Lehmann's bounds on three ¹A₁′ levels of H₆⁴⁺ (triangle with its midpoints, R = 3 bohr)

Two electrons move in the continuum around fixed nuclei: H(1), H(2) and H(3) form an equilateral triangle of side 2R, and H(4), H(5) and H(6) are the midpoints of the sides opposite them, in that order, where R = 3. In atomic units Ĥ = h₁ + h₂ + 1/r₁₂, with h = −∇²/2 − 1/r_H(1) − 1/r_H(2) − 1/r_H(3) − 1/r_H(4) − 1/r_H(5) − 1/r_H(6). Energies omit the nuclear repulsion, 9·1/3 + 3·1/5.196 + 3·1/6 ≈ 4.077. The point group is D3h, with H(1) at (3.46, 0, 0) and H(4) at (−1.73, 0, 0) and the others placed by symmetry. In the sector ¹A₁′ (totally symmetric), the levels are E₀ ≤ E₁ ≤ …, with each multiplet counted once. Enclose the lowest few together.

Energy bounds are rounded outwards (lower ones and ρ down, upper ones up), and certified gaps are rounded up. Heights above E₀ and their percentages come from the printed bounds.

The states of h below −1.03 are counted by the eigenvalues above 1 of its Birman–Schwinger kernel. Expanding that in 1224 Sturmians, with a bound on the rest, shows that eigenvalue number 15 is at most 0.993, so there are only 14: 4×a₁′ + 3×e′ + a₂″ + e″ + a₂′. Gaussian orbitals |i⟩ approximate those, and 2×e′ + 2×a₁′ + e″ + a₂′ more allow for correlation. Bounds on their residuals prove h ≥ Σ eᵢ|i⟩⟨i| − 1.03(1 − P), where P projects on all 23. These are the main ones used below, with their radius about the centre of charge, their mean inverse distance from each kind of centre (which shows where they sit) and their e:

orbital | √⟨r²⟩ | ⟨1/r_H(1)⟩ | ⟨1/r_H(4)⟩ | e
1a₁′ | 1.97 | 0.30 | 0.58 | −2.2066
1e′ | 2.46 | 0.32 | 0.55 | −1.9202
2e′ | 3.24 | 0.43 | 0.40 | −1.6306
2a₁′ | 3.47 | 0.47 | 0.33 | −1.5998
3a₁′ | 3.2 | 0.29 | 0.42 | −1.1948
4a₁′ | 3.6 | 0.23 | 0.32 | −1.1423

Without repulsion a configuration has its bare energy, the sum of its e. A state with an electron outside P is only known to lie above −2.2066 − 1.03 = −3.2366, a ceiling on every bound from these orbitals. Bazley's projection restores part of the repulsion: by Cauchy–Schwarz, 1/r₁₂ is at least the operator that is (Q r₁₂ Q)⁻¹ on a set Q of configurations and 0 elsewhere, so that replacement lowers every level.

Alone in Q, a configuration is lifted by 1/⟨r₁₂⟩, which is less than its true ⟨1/r₁₂⟩, while the others stay at their bare energies. The lowest few are:

sector | configuration | bare | ⟨r₁₂⟩ | bare + 1/⟨r₁₂⟩ | ⟨1/r₁₂⟩
¹A₁′ | (1a₁′)² | −2.2066 − 2.2066 = −4.4132 | 2.555 | −4.02 | 0.508
¹A₁′ | (1e′)² | −1.9202 − 1.9202 = −3.8404 | 3.060 | −3.51 | 0.497
¹A₁′ | 1a₁′ 2a₁′ | −2.2066 − 1.5998 = −3.8064 | 3.658 | −3.53 | 0.367
¹A₁′ | 1e′ 2e′ | −1.9202 − 1.6306 = −3.5508 | 3.049 | −3.22 | 0.509
¹A₁′ | 1a₁′ 3a₁′ | −2.2066 − 1.1948 = −3.4014 | 3.394 | −3.11 | 0.412
¹A₁′ | 1a₁′ 4a₁′ | −2.2066 − 1.1423 = −3.3489 | 3.810 | −3.09 | 0.323
¹A₁′ | (2e′)² | −1.6306 − 1.6306 = −3.2612 | 3.769 | −3.00 | 0.421

That projection supplies a ρ ≤ Eₙ. Take the lowest n Ritz functions ψ of K correlated Gaussians, with upper bounds λ and residuals r = (Ĥ − λ)ψ. If their matrix of (Ĥ − x)(Ĥ − ρ) has k negative eigenvalues, then at least k levels lie between x and ρ, so Eₙ₋ₖ > x. That is Lehmann's bound. Even with half its kinetic energy, h is certified to stay above −3.1. So with T the electrons' kinetic energy and any s > 0, Ĥ + c ≥ (T + s)/2 for c = 6.2 + s/2. Dividing the product by Ĥ + c gives a weighted bound, in which (ρ + c)μ takes the place of ‖r‖² when x is near λ, for a certified μ ≥ 2⟨r|(T + s)⁻¹|r⟩. For comparison, "one by one" estimates the gap from applying that to single functions from the top down, each taking as its ρ the better of the result for the level above and Bazley's bound on it.

¹A₁′ has 6·7/2 (a₁′⊗a₁′) + 5·6/2 (e′⊗e′) + 1·2/2 (a₂″⊗a₂″) + 2·3/2 (e″⊗e″) + 2·3/2 (a₂′⊗a₂′) = 43 configurations. With Q made from the lowest orbitals:

orbitals | size of Q | E₀ ≥ | E₁ ≥ | E₂ ≥ | E₃ ≥
1 | 1 | −4.0218 | −3.8404 | −3.8064 | −3.5508
3 | 2 | −4.0114 | −3.8064 | −3.5508 | −3.4655
5 | 4 | −4.0105 | −3.8064 | −3.4626 | −3.4014
6 | 6 | −4.0048 | −3.5227 | −3.4433 | −3.4014
8 | 10 | −3.9998 | −3.5208 | −3.4416 | −3.3489
14 | 19 | −3.9970 | −3.5146 | −3.4356 | ceiling
19 | 30 | −3.9937 | −3.5099 | −3.4308 | ceiling
23 | 43 | −3.9926 | −3.5075 | −3.4290 | ceiling

Take n = 3, ρ = −3.237, s = 1 and c = 6.7. In brackets is each Ritz value's gap to its weighted lower bound, with both rounded outwards:

K | λ₀ | λ₁ | λ₂ | seconds
6 | −3.955 (1.435) | −3.416 (1.327) | −3.322 (0.866) | 0.4
12 | −3.972 (0.279) | −3.462 (0.608) | −3.384 (0.659) | 0.8
24 | −3.978 (0.039) | −3.487 (0.196) | −3.403 (0.257) | 1.7
48 | −3.9818 (0.0074) | −3.492 (0.039) | −3.408 (0.058) | 7.6
96 | −3.9824 (0.0013) | −3.4935 (0.0063) | −3.409 (0.011) | 27
192 | −3.98250 (0.00019) | −3.49370 (0.00081) | −3.4101 (0.0014) | 93

At K = 192, the certified gaps compare with the estimates from the matrix's diagonal alone:

level | ‖r‖²/(ρ − λ) | unweighted gap | μ(ρ + c)/(ρ − λ) | weighted gap | one by one
E₀ | 0.0291/0.74550 ≈ 0.039 | 0.040 | 3.77×10⁻⁵·3.463/0.74550 ≈ 0.00018 | 0.00019 | 0.00025
E₁ | 0.0388/0.25670 ≈ 0.15 | 0.16 | 5.93×10⁻⁵·3.463/0.25670 ≈ 0.00080 | 0.00081 | 0.0024
E₂ | 0.0378/0.1731 ≈ 0.22 | 0.22 | 6.68×10⁻⁵·3.463/0.1731 ≈ 0.0013 | 0.0014 | 0.0013

level | leading configurations (uncertified) | best enclosure | height above E₀
E₀ | (1a₁′)² 90%, (1e′)² 5% | [−3.98269, −3.98250] | —
E₁ | 1a₁′ 2a₁′ 75%, 1e′ 2e′ 11% | [−3.49451, −3.49370] | [0.48799, 0.48899] (±0.10%)
E₂ | (1e′)² 73%, 1a₁′ 2a₁′ 11% | [−3.4115, −3.4101] | [0.57100, 0.57259] (±0.14%)